Choosing moments to bound the energy of an acyclic C₉H₁₁ cation in the Pariser–Parr–Pople model

The neutral parent is C₉H₁₁, with the SMILES [CH2]C(C=C)=C(C=C)C=C. Its nine carbons, numbered in that order, have one π orbital each, and the eight bonds are 1–2–3–4, 5–6–7, 8–9, 2–5 and 5–8. The Hamiltonian is H = −t Σ hᵢⱼ + U Σ nᵢ↑nᵢ↓ + Σ Vᵢⱼ(nᵢ − 1)(nⱼ − 1), where hᵢⱼ = Σσ (c†ᵢσ cⱼσ + h.c.) hops along a bond. Here t = 2.4 eV and U = 11.13 eV. The geometry is idealized as flat, with bonds of 1.4 Å and 120° angles; 5–2–3–4, 1–2–5–8, 2–5–6–7 and 2–5–8–9 are trans. The last sum has each pair of atoms once. At r Å apart, Vᵢⱼ is the Mataga–Nishimoto form U/(1 + Ur/14.4) rounded to 0.01 eV, which at the shortest distances gives 5.35 eV at 1.40 Å, 3.87 eV at 2.425 Å and 3.52 eV at 2.80 Å.

E₀ is the lowest energy of this finite lattice model with eight π electrons. Which of 10 families of constraints raise a lower bound on it most?

Bounds are rounded outwards (lower ones down, upper ones up), and in the table of candidates, shares between 1.5% and 2% are rounded down. Unless stated otherwise, gaps and percentages come from the printed numbers.

The Hückel levels are ±5.126, ±3.394, ±2.400, ±1.589 and 0 eV, so eight free electrons close a shell below a gap of 1.589 eV, at a total of −25.02 eV. With the interaction, the best determinant found, which breaks spin symmetry with |n↑ − n↓| up to 0.70, gives E₀ ≤ −15.0491 eV, and a Lanczos vector of spin 0 over 15,876 determinants gives E₀ ≤ −17.2769 eV. Their difference, 2.2278 eV, serves as the correlation energy.

A ground state makes the matrix ⟨A†B⟩ positive semidefinite for A, B in any list of operators, and has ⟨A†(Σnᵢ − 8)⟩ = 0, so the least ⟨H⟩ under these conditions is a lower bound. The first list has 1, cᵢσ, nᵢ, nᵢ↑nᵢ↓, cᵢ↑cᵢ↓, the spins Sᵢ and their adjoints. Averaging over spin rotations leaves 270 unknown moments, and the bound is −25.7849 eV. No state has the optimal moments found. They make atom 3 empty, single and double with probabilities p₀ = 0.026, p₁ = 0.974 and p₂ = 0.000, for which Cauchy–Schwarz limits √(⟨h₂₃⟩² + ⟨h₃₄⟩²) to √(8p₁)(√p₀ + √p₂) = 0.45, yet they have √(0.833² + 1.809²) = 1.99.

At atom 2 the equations of motion are
  [c₂↑, H] = −2.4c₁↑ − 2.4c₃↑ − 2.4c₅↑ + 11.13n₂↓c₂↑ + φc₂↑,
  [n₂↓c₂↑, H] = 11.13n₂↓c₂↑ + φn₂↓c₂↑ − 2.4(n₂↓c₁↑ − S⁻₂c₁↓ + c†₁↓c₂↑c₂↓) − 2.4(n₂↓c₃↑ − S⁻₂c₃↓ + c†₃↓c₂↑c₂↓) − 2.4(n₂↓c₅↑ − S⁻₂c₅↓ + c†₅↓c₂↑c₂↓),
where φ = 5.35(n₁ − 1) + 5.35(n₃ − 1) + 5.35(n₅ − 1) + 3.87(n₄ − 1) + … is the potential of the other atoms.
They suggest some of these 10 candidates, each taken together with adjoints, spin-rotated images and i ↔ j:
- Hubbard operators: nᵢ↓cᵢ↑ on the 9 atoms
- bond hops: c†ᵢσ cⱼσ′ on the 8 bonds
- spin-dressed electrons: Sᶻᵢcⱼ↑ + S⁻ᵢcⱼ↓ on the 8 bonds
- charge-dressed electrons: nᵢcⱼ↑ on the 8 bonds
- spin-3/2 operators: S⁺ᵢcⱼ↓ on the 8 bonds
- exchange operators: Sᵢ·Sⱼ on the 8 bonds
- distant hops: c†ᵢσ cₖσ′ on the 9 pairs i, k two bonds apart
- distant pairs: cᵢσ cₖσ′ on the 9 pairs i, k two bonds apart
- two-site density matrices: ρ ⪰ 0 on the 8 bonds
- three-site density matrices: ρ ⪰ 0 on the 9 connected triples

Each round tries every candidate left. The table gives the share of the remaining gap that it closes, and the best is kept. A row ends when its family is kept. We stop after six rounds. Figures for sets whose bounds aren't printed use unrounded values.

candidate | round 1 | round 2 | round 3 | round 4 | round 5 | round 6
Hubbard operators | 67% | 16% | 23% | 19%
bond hops | 81%
spin-dressed electrons | 0% | 18% | 38%
charge-dressed electrons | 43% | 6% | 1% | 5% | 17%
spin-3/2 operators | 0% | 1.5% | 2% | 0% | 0% | 0%
exchange operators | 0% | 2% | 3% | 2% | 2% | 1%
distant hops | 1.7% | 29% | 31% | 11% | 8% | 7%
distant pairs | 0% | 1% | 0.1% | 0% | 0% | 0%
two-site density matrices | 47% | 10% | 0% | 0% | 0% | 0%
three-site density matrices | 74% | 39%

round | added | moments | largest block | seconds for the kept set | E₀ ≥ | gap/correlation energy
1 | bond hops | 557 | 34 | 0.3 | −18.9217 | 74%
2 | three-site density matrices | 1123 | 34 | 1.9 | −18.2882 | 45%
3 | spin-dressed electrons | 1275 | 34 | 2.2 | −17.9036 | 28%
4 | Hubbard operators | 1408 | 34 | 2.7 | −17.7872 | 23%
5 | charge-dressed electrons | 1788 | 50 | 6.2 | −17.6992 | 19%
6 | distant hops | 2153 | 52 | 10 | −17.6681 | 18%

The distant hops work together with the bond hops: they raise the bound by 0.146 eV in round 1, but by 0.482 eV in round 2. Once the bond hops are in, the gain from three-site density matrices falls from 6.331 eV to 0.6335 eV. Leaving one family out of the final set multiplies its gap by 2.0 (bond hops), 1.50 (three-site density matrices), 1.45 (spin-dressed electrons), 1.37 (Hubbard operators), 1.20 (charge-dressed electrons) and 1.08 (distant hops).

Here are some uncertified moments of the optima found, beside the trial state's. Some spin correlations are left out.

moment | round 1 | round 2 | round 6 | trial state
⟨n₁⟩ | 0.851 | 0.823 | 0.820 | 0.825
⟨n₂⟩ | 0.929 | 0.924 | 0.919 | 0.943
⟨n₃⟩ | 0.925 | 0.953 | 0.979 | 1.013
⟨n₄⟩ | 0.851 | 0.865 | 0.891 | 0.922
⟨n₅⟩ | 0.889 | 0.851 | 0.813 | 0.755
⟨n₁↑n₁↓⟩ | 0.046 | 0.050 | 0.048 | 0.057
⟨n₂↑n₂↓⟩ | 0.117 | 0.147 | 0.149 | 0.162
⟨n₃↑n₃↓⟩ | 0.109 | 0.141 | 0.149 | 0.157
⟨n₄↑n₄↓⟩ | 0.056 | 0.072 | 0.079 | 0.091
⟨n₅↑n₅↓⟩ | 0.096 | 0.108 | 0.111 | 0.100
⟨h₁₂⟩ | 1.315 | 1.321 | 1.279 | 1.346
⟨h₂₃⟩ | 0.920 | 0.932 | 0.855 | 0.726
⟨h₂₅⟩ | 0.940 | 0.960 | 0.908 | 0.920
⟨h₃₄⟩ | 1.452 | 1.486 | 1.519 | 1.600
⟨h₅₆⟩ | 1.023 | 1.051 | 0.985 | 0.930
⟨S₁·S₂⟩ | – | −0.314 | −0.282 | −0.315
⟨S₂·S₃⟩ | – | −0.145 | −0.118 | −0.087
⟨S₂·S₅⟩ | – | −0.169 | −0.110 | −0.102
⟨S₃·S₄⟩ | – | −0.404 | −0.428 | −0.479

The mean occupations per one-electron orbital, each rounded on its own, are:

level | round 1 | round 2 | round 6 | trial state
−5.126 | 1.984 | 1.978 | 1.943 | 1.938
−3.394 | 1.953 | 1.953 | 1.901 | 1.895
−2.400 | 1.990 | 1.924 | 1.857 | 1.865
−1.589 | 1.626 | 1.667 | 1.682 | 1.784
0.000 | 0.105 | 0.177 | 0.275 | 0.152
1.589 | 0.089 | 0.077 | 0.139 | 0.151
2.400 | 0.011 | 0.084 | 0.093 | 0.097
3.394 | 0.022 | 0.088 | 0.074 | 0.080
5.126 | 0.220 | 0.051 | 0.036 | 0.037

With the multipliers checked in interval arithmetic, the families kept give −17.6681 ≤ E₀ ≤ −17.2769 eV. For the plain Hubbard model on the same graph, in units of t, here is the bracket with the first list and Hubbard operators, and the share of it that one more family closes.

model | Hubbard, U = 1t | Hubbard, U = 2t | Hubbard, U = 4t
E₀ ≤ | −8.806 | −7.549 | −5.873
E₀ ≥ | −8.939 | −7.943 | −6.691
bond hops | 9% | 13% | 13%
spin-dressed electrons | 64% | 62% | 60%
charge-dressed electrons | 41% | 33% | 29%
spin-3/2 operators | 0% | 0% | 0%
exchange operators | 0% | 0% | 0%
distant hops | 0% | 0% | 0%
distant pairs | 0% | 0% | 0%
two-site density matrices | 10% | 16% | 25%
three-site density matrices | 45% | 53% | 61%